A dilute three-dimensional Bose gas with a hard core and four repulsive steps

Spinless bosons fill space, with ħ = mass = 1 and a pair potential v(r) that is infinite for r < 0.1, 36 up to r = 0.2, 9 up to r = 0.7, 2.25 up to r = 0.8, 0.25 up to r = 1 and 0 beyond. We bound the ground-state energy per particle, e, in the thermodynamic limit, at the densities n = 0.0002, n = 0.000002, n = 10⁻¹¹ and n = 5×10⁻¹³.

Bounds on e are rounded outwards (lower ones down, upper ones up), and the gaps between them come from the printed numbers. Each k² is rounded down.

Solve ∇²f = vf outwards, with sinh(κr)/r and cosh(κr)/r, κ = √v: κ = 6 gives f′/f = 6.172 at r = 0.2, κ = 3 gives f′/f = 1.749 at r = 0.7, κ = 1.5 gives f′/f = 1.335 at r = 0.8 and κ = 0.5 gives f′/f = 0.7390 at r = 1. Matching 1 − a/r gives the scattering length a = 0.7390/1.739 = 0.4250. Energies marked * are in units of the dilute limit, 2πna.

Dyson's lemma. If −∇²f + vf = k²f has f > 0 and f′ ≥ 0 up to R, then integrating along rays in the other particles' Voronoi cells gives H ≥ k²X/2, where X counts the particles with a neighbour within R. The others form a packing, so their share is at most √2/(nR³) (Hales), and e ≥ k²(1 − share)/2.

From above, take such an f with f′(b) just above 0, scaled to 1 from b on. Its product over pairs has e = (n/2)∫g(v − ½∇²ln f) (Jackson–Feenberg). The bracket is nonnegative, and as f ≤ 1 the pair distribution obeys g ≤ f²/(1 − h)², with h = n∫(1 − f²). So e ≤ e₂/(1 − h)², where e₂ = (n/2)∫(f′² + vf²).

Quantity | n = 0.0002 | n = 0.000002 | n = 10⁻¹¹ | n = 5×10⁻¹³
na³ | 0.0000154 | 1.54×10⁻⁷ | 7.68×10⁻¹³ | 3.84×10⁻¹⁴
R | 24 | 120 | 7000 | 19000
k² | 0.0000952 | 7.42×10⁻⁷ | 3.71×10⁻¹² | 1.85×10⁻¹³
packed share | 0.5115 | 0.409 | 0.412 | 0.412
e* ≥ | 0.0435 | 0.0410 | 0.0408 | 0.0407
b | 8 | 40 | 2000 | 6000
h | 0.01406 | 0.00344 | 0.0000428 | 0.0000192
e₂* | 1.06736 | 1.01289 | 1.0003 | 1.0001
e* ≤ | 1.0981 | 1.0199 | 1.0004 | 1.0002

Cells (Lieb–Yngvason). In Neumann cells of side ℓ, keep a share η of the kinetic energy, with gap Δ = ηπ²/(2ℓ²), and turn the rest into UX, with U = (1 − η)k²/2. In the constant state |0⟩ of p particles, let q be the chance that a pair is within R, and q₀ ≤ 1 its value without walls. Then ⟨X⟩ ≥ x = p(q/q₀)(1 − (1 − q₀)^(p−1)), and counting pairs gives ⟨X²⟩/⟨X⟩ ≤ w = min(p, p(p − 1)q[2 + (p − 2)(4q₀ + (p − 3)q)]/x). Since X ≥ X|0⟩⟨0|X/⟨X⟩, the cell's energy Eₚ is at least the smaller root of E² − (Δ + Uw)E + ΔUx, and E₁ = 0. If Eₚ ≥ μp − c up to a p at which Eₚ ≥ μp, superadditivity extends that to all p, and e ≥ μ − c/(nℓ³). The tables show a few p, and their x, w and Eₚ* use unrounded inputs.

n = 0.0002: ℓ = 22, R = 9.2, k² = 0.00178 and η = 0.32 give Δ* = 6.11, U* = 1.13 and q = 0.1818. Take μ* = 0.3109.
p | 2 | 4 | 6
x | 0.3636 | 1.581 | 2.989
w | 2.000 | 4.000 | 6.000
Eₚ* | 0.3122 | 1.154 | 1.876
Eₚ* − μ*p | −0.3096 | −0.0896 | 0.0106
The worst of all p ≤ 6 is p = 1, so e* ≥ 0.3109 − 0.3109/2.1296, which certifies 0.164.

n = 0.000002: ℓ = 120, R = 35, k² = 0.0000303 and η = 0.35 give Δ* = 22.5, U* = 1.84 and q = 0.07310. Take μ* = 0.5449.
p | 2 | 4 | 10 | 15
x | 0.1462 | 0.7892 | 4.414 | 8.281
w | 2.000 | 3.310 | 10.00 | 15.00
Eₚ* | 0.2337 | 1.194 | 5.108 | 8.177
Eₚ* − μ*p | −0.8561 | −0.9856 | −0.341 | 0.0035
The worst of all p ≤ 15 is p = 4, so e* ≥ 0.5449 − 0.9856/3.456, which certifies 0.259.

n = 10⁻¹¹: ℓ = 12000, R = 1400, k² = 4.64×10⁻¹⁰ and η = 0.12 give Δ* = 154, U* = 7.65 and q = 0.005813. Take μ* = 1.191.
p | 2 | 8 | 17 | 33 | 48
x | 0.01163 | 0.3191 | 1.505 | 5.546 | 11.29
w | 2.000 | 2.381 | 3.804 | 9.110 | 17.71
Eₚ* | 0.08090 | 2.210 | 10.25 | 34.53 | 57.28
Eₚ* − μ*p | −2.3011 | −7.318 | −9.997 | −4.773 | 0.112
The worst of all p ≤ 48 is p = 17, so e* ≥ 1.191 − 9.997/17.28, which certifies 0.612.

n = 5×10⁻¹³: ℓ = 37000, R = 3400, k² = 3.24×10⁻¹¹ and η = 0.095 give Δ* = 256, U* = 11.0 and q = 0.002925. Take μ* = 1.348.
p | 2 | 12 | 25 | 51 | 77
x | 0.005849 | 0.3798 | 1.691 | 6.894 | 15.19
w | 2.000 | 2.432 | 3.922 | 10.29 | 21.65
Eₚ* | 0.05918 | 3.830 | 16.85 | 63.44 | 111.9
Eₚ* − μ*p | −2.63682 | −12.346 | −16.85 | −5.308 | 8.104
The worst of all p ≤ 77 is p = 25, so e* ≥ 1.348 − 16.85/25.3265, which certifies 0.682.

Result | n = 0.0002 | n = 0.000002 | n = 10⁻¹¹ | n = 5×10⁻¹³
e* ≥, cells reoptimized for Temple's Ux(Δ − Uw)/(Δ − Ux) | 0.139 | 0.232 | 0.601 | 0.675
best gap/upper bound | 85% | 75% | 39% | 32%